Twelve s and d bosons between the U(5) and SU(3) limits: the lowest L = 6 level

In the interacting boson model of a nucleus, twelve bosons occupy one s and five d states. With n_d the number of d bosons, d̃_m = (−1)^m d_(−m) and T_k = [d† × d̃] coupled to rank k,
H = 95 n_d − Q·Q − n_d², Q = d†s + s†d̃ − (√7/2) T₂,
in units of the quadrupole strength. Bound E, the lowest energy with angular momentum L = 6.

After allowing for any numerical error, bounds are rounded outwards (lower ones down, upper ones up), and gaps come from the printed numbers. In the pair matrices, diagonal elements are rounded down, and the others away from zero.

Q is a generator of SU(3), and Q·Q = C/2 − 3L(L + 1)/8, with the Casimir C = λ² + μ² + λμ + 3λ + 3μ. So at L = 6, H = f − 0.5 C, with f = 95 n_d − n_d² + 15.75, and E is at least the sum of the parts' minima. This L allows the d-boson seniorities τ = 3, 4, 5, 6, 7, … with n_d = τ, τ + 2, …, and f is least at n_d = 3, τ = 3. With C ≤ 24·27 (at λ = 24, μ = 0), E ≥ 291.75 − 324 ≥ −32.25.

H is also a sum over 66 pairs, once one-body terms are shared among 11 partners. On the pair states (s², d²) of spin 0, (sd, d²) of spin 2 and d² of spin 4, the pair Hamiltonian, rounded so that its lowest eigenvalues can only fall, is [−0.9091, −4.4722; −4.4722, 11.0909], [5.8409, 3.7417; 3.7417, 15.3409] and 13.5909, with lowest eigenvalues ≥ −2.3925, 4.5441 and 13.5909. So E ≥ 66·(−2.3925) ≥ −157.91. Fixing ⟨L·L⟩ = 42 gives −32.84. That optimum is no state, since its unrounded moments give ⟨|d†s − s†d̃|²⟩ ≈ −21 and ⟨T₃·T₃⟩ ≈ −0.37.

Squares of one-body operators can't be negative, so they can be subtracted from H first, as can any multiple of L·L − 42, which vanishes in this sector. The best choice, rounded, is O₁†·O₁ + 1.51 (L·L − 42), with O₁ = −0.4 d†s + 2.2 s†d̃. The pair matrices become [−0.0937, −0.5367; −0.5367, 27.6445], [0.4654, 3.7417; 3.7417, 22.8345] and −0.0555, with lowest eigenvalues ≥ −0.1041, −0.1439 and −0.0555. So E ≥ 66·(−0.1439) ≥ −9.50. Unrounded, the bound is −6.21. Reoptimized, it falls to −32.59 without the squares of rank 2, while any other one kind can be left out to these digits.

The lowest L = 6 states of the three symmetry limits, and diagonalization (243 states), give upper bounds. The relaxations' moments are uncertified.
source | bound on E | ⟨n_d⟩ | ⟨n_d²⟩ | ⟨Q·Q⟩
U(5) vibrator | ≤ 165.76 | 3.00 | 9.00 | 110.25
O(6) γ-soft rotor | ≤ 309.41 | 5.77 | 36.00 | 202.67
SU(3) rotor | ≤ 381.73 | 7.96 | 65.89 | 308.25
diagonalization | ≤ 141.15 | 3.36 | 11.84 | 166.29
with squares (30 ms) | ≥ −6.21 | 0.92 | 10.43 | 82.79
pairs and L·L (20 ms) | ≥ −32.84 | 1.33 | 16.01 | 143.54
So −6.21 ≤ E ≤ 141.15, with the lower bound from the unrounded squares, which aren't printed. Relative to the quadrupole energy 166.29, the gaps are 104% for the separate Casimirs, 105% for pairs with ⟨L·L⟩ fixed and 89% with squares. Those last two fix only the mean of L·L, and mixing 7/100 of the true L = 24 level into the L = 0 one meets that at the energy (7/100)·897.00 + (93/100)·(−69.23) ≈ −1.59, which no positivity condition could exclude.

Two lower bounds and the upper bound, for even L up to 8:
L | Casimirs | with squares | E ≤
0 | −324.00 | −69.32 | −69.23
2 | −227.75 | −60.49 | 0.28
4 | −130.50 | −39.46 | 70.00
6 | −32.25 | −6.21 | 141.15
8 | 67.00 | 39.22 | 214.40
E(2) − E(0) lies between 8.74 and 69.60, and the ratio [E(4) − E(0)]/[E(2) − E(0)] between 0.42 and 15.94.